A moment bootstrap for the Hubbard model on the chain at n = 1/2

Spin-½ electrons move on an infinite one-dimensional lattice. The bonds are j–(j+1). Each site has two bonds.

  H = −Σ_bonds t T_ij + Σ_sites U d_i,

with T_ij = Σ_σ (c†_iσ c_jσ + h.c.), n_i = n_i↑ + n_i↓ and d_i = n_i↑ n_i↓. Here t = 1 and U = 8. There are n = 1/2 electrons per site, and e is the ground-state energy per site. Which families of operators raise the lower bound on e most?

Bounds on e are rounded outwards (lower ones down, upper ones up), and a tiny safety margin can shift even round values. Gaps and percentages come from the rounded bounds.

For any operators O_a, the matrix ⟨O_a† O_b⟩ is positive semidefinite. The expectation values (moments) of a ground state averaged over the symmetries of H obey this. So the least energy of all symmetric moments that do, and that have the given density, is a lower bound, which a sum of squares certifies. The equation of motion
  [c_1↑, H] = −[c_0↑ + c_2↑] + 8 n_1↓ c_1↑
suggests which O to try.

Positive density matrices on single bonds, kept throughout, give e ≥ −1.0001. At that optimum the amplitudes g = ⟨c†_i↑ c_j↑⟩ around a site have Σg² = 2 × 0.250² ≈ 0.125, within Pauli's limit ⟨n↑⟩(1 − ⟨n↑⟩) = 0.250 × 0.750 ≈ 0.188. Operators are taken from windows: those of radius 0 to 9, counted in bonds, around the sites 0 1 2 3 4 5 hold 6, 8, 10, 12, …, 22 and 24 sites. Taking as O every c_i and c†_i in the largest window gives −0.9029. That optimum has Σg² = 2 × 0.226² ≈ 0.102. The site is empty, spin up, spin down or doubly occupied with probabilities 0.500, 0.250, 0.250 and 0, for which Cauchy–Schwarz allows 0.250(√0.500 + √0)² ≈ 0.125. Adding b_iσ = (2n_i,−σ − 1)c_iσ gives −0.8370. With windows of radius 0, 1, 2, 3, 5, 8 and 9 this bound is −0.8661, −0.8482, −0.8436, −0.8421, −0.8387, −0.8372 and −0.8370.

Upper bounds come from trial states. Uncorrelated sites, filled at random so as to minimize just the on-site terms, have energy 0. A Hartree–Fock state (local spins up to 0.25, a net spin of 0.25 per site) gives e ≤ −0.6366. Matrix-product states of bond dimension 16, 40 and 100 give e ≤ −0.7081, −0.7100 and −0.7103. A gap is the distance from a lower bound to −0.7103, relative to the energy 0.7103 gained over the uncorrelated sites.

Each round now tries every remaining family and keeps the best. One-site operators fill the window of radius 7, and the others that of radius 6, which has 17 bonds. Here a pair i, j is a bond; a triple i, j, k is any three connected sites; l is two bonds from i; ñ_i = n_i − 1; S is the spin. Adjoints and all spin components are included. The 4-site ρ is the density matrix of the sites 0 1 2 3. A ground state also has ⟨[H, O]⟩ = 0, which is tried for number-conserving O of low degree whose equation needs no new moments. Trials above a size limit were skipped. Each entry is the rise of the rounded lower bound, in percent of the distance 0.1267 from −0.8370 to the upper bound, and 0 stands for anything under 0.05.
family | new moments at first | round 1 | round 2 | round 3 | round 4 | round 5 | round 6
{n_i, n_i², S_i, c†_i c_j} | 186 | 42.1 | 1.7 | 10.6 | kept | kept | kept
{c_i c_i, c_i c_j} | 67 | 9.0 | 0 | 0 | 0 | 0 | 0
ñ_i c_j | 125 | 39.9 | 3.5 | 3.6 | 0.6 | 0.9 | not tried
S_i c_j | 170 | 61.0 | kept | kept | kept | kept | kept
c†_i c_j c_j | 125 | 1.4 | 3.5 | 0.6 | 0.4 | 0.3 | not tried
S_i S_j | 47 | 0 | 0 | 0 | 0.3 | 0.4 | 0.3
ñ_i ñ_j | 17 | 0 | 0 | 0 | 0.3 | 0.3 | 0.2
S_i b_j | 170 | 49.2 | 10.7 | 5.4 | 0.7 | 1.1 | kept
ñ_i b_j | 125 | 35.0 | 2.4 | 2.1 | 0.2 | 0.4 | not tried
c†_i c_j c_k | 615 | 34.4 | 11.4 | 7.7 | not tried | not tried | not tried
ñ_i ñ_j c_k | 235 | 0 | 0.1 | 4.6 | 0.7 | 0.9 | not tried
S_i c_l | 164 | 10.7 | 5.1 | 6.7 | 1.0 | kept | kept
4-site ρ | 456 | 58.2 | 11.8 | kept | kept | kept | kept
⟨[H, O]⟩ = 0 | 0 | no equations | no equations | 0.1 | 0.2 | 0.2 | 0.2
Once 4-site ρ is in, the gain from {n_i, n_i², S_i, c†_i c_j} grows from 1.7% to 10.6%. Once 4-site ρ is in, the gain from ñ_i ñ_j c_k grows from 0.1% to 4.6%. Most of what 4-site ρ offered in round 1 is also supplied by S_i c_j. Most of what {n_i, n_i², S_i, c†_i c_j} offered in round 1 is also supplied by S_i c_j.

In the ladder each row adds to those above it. The last columns are some uncertified means at one optimum. Sums and limits use their unrounded values.
added | moments | largest matrix | seconds for this solve alone | lower bound | gap | d_i | T_ij | S_i·S_j | Σg² | its Cauchy–Schwarz limit
bonds only | 10 | 4 | <0.1 | −1.0001 | 41% | 0.000 | 1.000 | 0.000 | 0.125 | 0.125
c_i | 32 | 24 | <0.1 | −0.9029 | 27% | 0.000 | 0.903 | −0.010 | 0.102 | 0.125
b_i | 76 | 48 | <0.1 | −0.8370 | 18% | 0.001 | 0.844 | −0.064 | 0.089 | 0.135
S_i c_j | 246 | 82 | 0.4 | −0.7597 | 7.0% | 0.005 | 0.796 | −0.051 | 0.079 | 0.148
4-site ρ | 684 | 82 | 2 | −0.7448 | 4.9% | 0.005 | 0.788 | −0.059 | 0.078 | 0.151
{n_i, n_i², S_i, c†_i c_j} | 849 | 82 | 2 | −0.7314 | 3.0% | 0.007 | 0.785 | −0.081 | 0.077 | 0.153
S_i c_l | 1110 | 114 | 4 | −0.7301 | 2.8% | 0.007 | 0.783 | −0.079 | 0.077 | 0.153
S_i b_j | 1486 | 148 | 11 | −0.7287 | 2.6% | 0.007 | 0.782 | −0.077 | 0.076 | 0.153
S_i S_j | 1586 | 148 | 10 | −0.7283 | 2.5% | 0.007 | 0.781 | −0.078 | 0.076 | 0.153

From the bound −0.7283 after round 6, leaving out 4-site ρ costs 0.0123; c_i costs 0.0061; {n_i, n_i², S_i, c†_i c_j} costs 0.0042; b_i costs 0.0036; S_i c_j costs 0.0023; S_i c_l costs 0.0017; S_i b_j costs 0.0013; S_i S_j costs 0.0004.

The gap 0.0180 of the best bound splits among the terms of H by the difference of their uncertified means:
term | coefficient per site | mean in the bound | in the best trial state | part of the gap
d_i | 8 | 0.00664 | 0.00747 | 0.00664
T_ij | −1 | 0.78133 | 0.77012 | 0.01121
These approximate parts add up to 0.01785.

Result: −0.7283 ≤ e ≤ −0.7103, a gap of 2.5%. The best mean-field energy found, −0.6366, is too high by 0.0737 to 0.0917.